Beyond T2 with three-electron density matrices: nitrophosphaethyne (CNO₂P), (8e, 7o)

The model geometry is planar C2v, with these bond lengths in Å: C–P 1.56; C–N 1.37; each N–O 1.22. Angles: P–C–N 180°, O1–N–C 117°. H is the Coulomb Hamiltonian of 8 electrons in the 7 natural orbitals of a ¹A₁ CASSCF/cc-pVDZ solution, with 18 inner orbitals (12 a₁, 1 b₁, 5 b₂) kept full. This finite model is defined by its integrals in double precision, and its lower bounds say nothing about the continuum.

Orbitals (C2v labels; main atomic weights):
1 (b₁): π(N–O); N 2p 60%, O 2p 38%
2 (b₁): π(C–P); C 2p 50%, P 3p 47%
3 (b₂): in-plane π(C–P); C 2p 50%, P 3p 48%
4 (a₂): nonbonding π; O 2p 99%
5 (b₁): π*(N–O); O 2p 53%, N 2p 28%
6 (b₂): in-plane π*(C–P); P 3p 51%, C 2p 48%
7 (b₁): π*(C–P, C–N); C 2p 44%, P 3p 39%

The determinant Φ with occupations |2222000⟩ lies at −582.5696 hartree. E is H's lowest singlet eigenvalue, in millihartree (mEh) from there, and −E will be called the correlation energy. How much of the gap that the two-electron conditions leave do the four three-electron conditions close, and which of them matter?

Energy bounds are rounded outwards (lower ones down, upper ones up). The gaps and percentages that follow come from the printed numbers, except the last sentence's shares, which are rounded to add up to 100%.

⟨H⟩ is linear in the one- and two-electron density matrices (the moments), so its minimum under conditions that every state obeys is a lower bound, here certified in interval arithmetic. The minimizing moments are called the optimum. With annihilators a, occupations n = a†a and their total N, ⟨B†B⟩ ≥ 0 for any linear combination B of monomials aa (D), a†a† (Q) or a†a (G). For aaa (T1) or a†aa (T2), the three-electron terms cancel in ⟨B†B + BB†⟩ ≥ 0. The moments are spin-invariant, and obey the sum rules ⟨X(N − 8)⟩ = ⟨XS_z⟩ = 0 for X = 1 or a†a.

Full CI (152 ¹A₁ functions) gives a state Ψ with the leading weights |2222000⟩ 0.847, |2220200⟩ 0.058, |2202020⟩ 0.024, |2112011⟩ 0.020, |2022002⟩ 0.013, |2022101⟩ 0.0075. Ψ proves E ≤ −134.0867 and is numerically exact, so a lower bound's gap to that is its own slack. With two-electron moments alone:
conditions | E ≥ | gap | gap over −E | seconds
DQG | −140.04 | 5.9533 | 4.4% | 0.2
DQG+T1 | −137.24 | 3.1533 | 2.4% | 0.3
DQG+T1+T2 | −135.034 | 0.9473 | 0.71% | 2.1

T1 and T2 each ask only that a sum of two squares be positive. With three-electron moments as further unknowns, each square can be held positive alone: ⟨B†B⟩ ≥ 0 for B of type aaa (D3) and a†a†a† (Q3), which add up to T1, and a†aa (E3) and a†a†a (F3), which add up to T2. The sum rules, now also with X = a†a†aa, tie the 56 electron triples to the 28 pairs. The unknowns grow from 245 to 2,255, and the new conditions are matrices of these sizes, by spatial symmetry.
operators | a₁ | a₂ | b₁ | b₂
D3, Q3, spin 1/2 | 16 | 20 | 40 | 36
D3, Q3, spin 3/2 | 8 | 7 | 8 | 12
E3, F3, spin 1/2 | 48 | 61 | 124 | 110
E3, F3, spin 3/2 | 24 | 27 | 48 | 48

Each line below adds some of them to DQG+T1+T2. An eigenvalue is the least value of a condition's mean square over B with coefficients of norm 1, and the last column has those below −10⁻⁵ of the conditions left out, at the optimum found. That optimum is uncertified. Its three-electron moments do not enter ⟨H⟩ and need not be unique, so one violated inequality can sometimes be mended at no cost, even where the whole condition cannot.
added | E ≥ | gap over −E | share of the DQG+T1+T2 gap closed | seconds | eigenvalues
D3 and Q3 | −135.034 | 0.71% | 0% | 20 | E3 −0.0096, F3 −0.010
E3 | −134.1558 | 0.052% | 93% | 21 | D3 −0.00001, Q3 −0.0011, F3 −0.0018
F3 | −134.1168 | 0.022% | 97% | 18 | D3 −0.00010, Q3 −0.00002, E3 −0.00030
E3 and F3 | −134.0985 | 0.0088% | 99% | 20 | –
all four | −134.0981 | 0.0085% | 99% | 27 | –

With D3 and Q3, the optimum violates F3, for example on orbitals 2 [π(C–P)], 3 [in-plane π(C–P)], 4 [nonbonding π], 6 [in-plane π*(C–P)] and 7 [π*(C–P, C–N)]. Take B₁ = a†₂↑a†₃↑a₇↓ and B₂ = a†₄↑a†₆↑a₄↓.
rounded mean of | Ψ | optimum
B₁†B₁ = (1−n₂↑)(1−n₃↑)n₇↓ = n₇↓ − n₂↑n₇↓ − n₃↑n₇↓ + n₂↑n₃↑n₇↓ | 0.0025 | 0.0012
B₂†B₂ = (1−n₄↑)n₄↓(1−n₆↑) | 0.0000 | 0.0001
B₁†B₂ = a†₇↓a₃↑a₂↑a†₄↑a†₆↑a₄↓ = a†₄↑a†₆↑a†₇↓a₄↓a₃↑a₂↑ | 0.0000 | 0.0029
In the last column the cross term's size exceeds the Cauchy–Schwarz limit √(0.0012×0.0001) = 0.0003. For B = B₁ − B₂, ⟨B†B⟩ = 0.0012 + 0.0001 − 2×0.0029 = −0.0045, against 0.0025 in Ψ. T2 lets this pass, because the optimum's ⟨BB†⟩ is about 0.92, which makes up for it. Imposing this 2×2 block alone gains next to nothing.

With E3, the optimum violates F3, for example on orbitals 1 [π(N–O)], 2 [π(C–P)], 4 [nonbonding π], 5 [π*(N–O)] and 7 [π*(C–P, C–N)]. Take B₁ = a†₄↑a†₇↑a₂↓, B₂ = a†₄↑a†₅↑a₂↓ and B₃ = a†₁↑a†₂↑a₄↓.
rounded mean of | Ψ | optimum
B₁†B₁ = n₂↓(1−n₄↑)(1−n₇↑) = n₂↓ − n₂↓n₄↑ − n₂↓n₇↑ + n₂↓n₄↑n₇↑ | 0.06263 | 0.06269
B₂†B₂ = n₂↓(1−n₄↑)(1−n₅↑) | 0.00330 | 0.00329
B₃†B₃ = (1−n₁↑)(1−n₂↑)n₄↓ | 0.00059 | 0.00071
B₁†B₂ = −n₂↓(1−n₄↑)a†₅↑a₇↑ | −0.01424 | −0.01424
B₁†B₃ = a†₂↓a₇↑a₄↑a†₁↑a†₂↑a₄↓ = −a†₁↑a†₂↑a†₂↓a₇↑a₄↓a₄↑ | 0.00026 | −0.00038
B₂†B₃ = a†₂↓a₅↑a₄↑a†₁↑a†₂↑a₄↓ = −a†₁↑a†₂↑a†₂↓a₅↑a₄↓a₄↑ | −0.00009 | 0.00061
For B = B₁ + 4B₂ − 2B₃, the last column gives ⟨B†B⟩ = 0.06269 + 16×0.00329 + 4×0.00071 − 8×0.01424 + 4×0.00038 − 16×0.00061 = −0.00399, against 0.00427 in Ψ. T2 lets this pass, because the optimum's ⟨BB†⟩ is about 0.32, which makes up for it. Imposing this 3×3 block alone gives E ≥ −134.1556, closing 0.3% of the gap of that rung.

The optima can be compared with Ψ. In this selection, n with no arrow counts both spins, and S is an orbital's spin.
rounded mean of | Ψ | all four | DQG+T1+T2 | DQG
n₁ | 1.988 | 1.988 | 1.987 | 1.983
n₂ | 1.915 | 1.915 | 1.912 | 1.904
n₃ | 1.911 | 1.911 | 1.908 | 1.902
n₄ | 1.861 | 1.861 | 1.861 | 1.858
n₅ | 0.161 | 0.161 | 0.162 | 0.170
n₆ | 0.089 | 0.089 | 0.092 | 0.099
n₇ | 0.076 | 0.076 | 0.078 | 0.084
a†₅↑a†₅↓a₄↓a₄↑ | −0.238 | −0.238 | −0.238 | −0.240
a†₆↑a†₆↓a₃↓a₃↑ | −0.165 | −0.165 | −0.166 | −0.175
a†₇↑a†₇↓a₂↓a₂↑ | −0.123 | −0.123 | −0.125 | −0.137
S₃·S₆ | −0.016 | −0.016 | −0.016 | −0.018
S₂·S₇ | −0.014 | −0.014 | −0.014 | −0.015

So −134.0981 ≤ E ≤ −134.0867. The three-electron conditions divide the gap by about 0.9473/0.0114 = 83, for 13 times the run time. What is left is the sum of the certificate's squares in Ψ. In the one found, before rounding, F3 holds 59%, E3 holds 38% and the others 3%.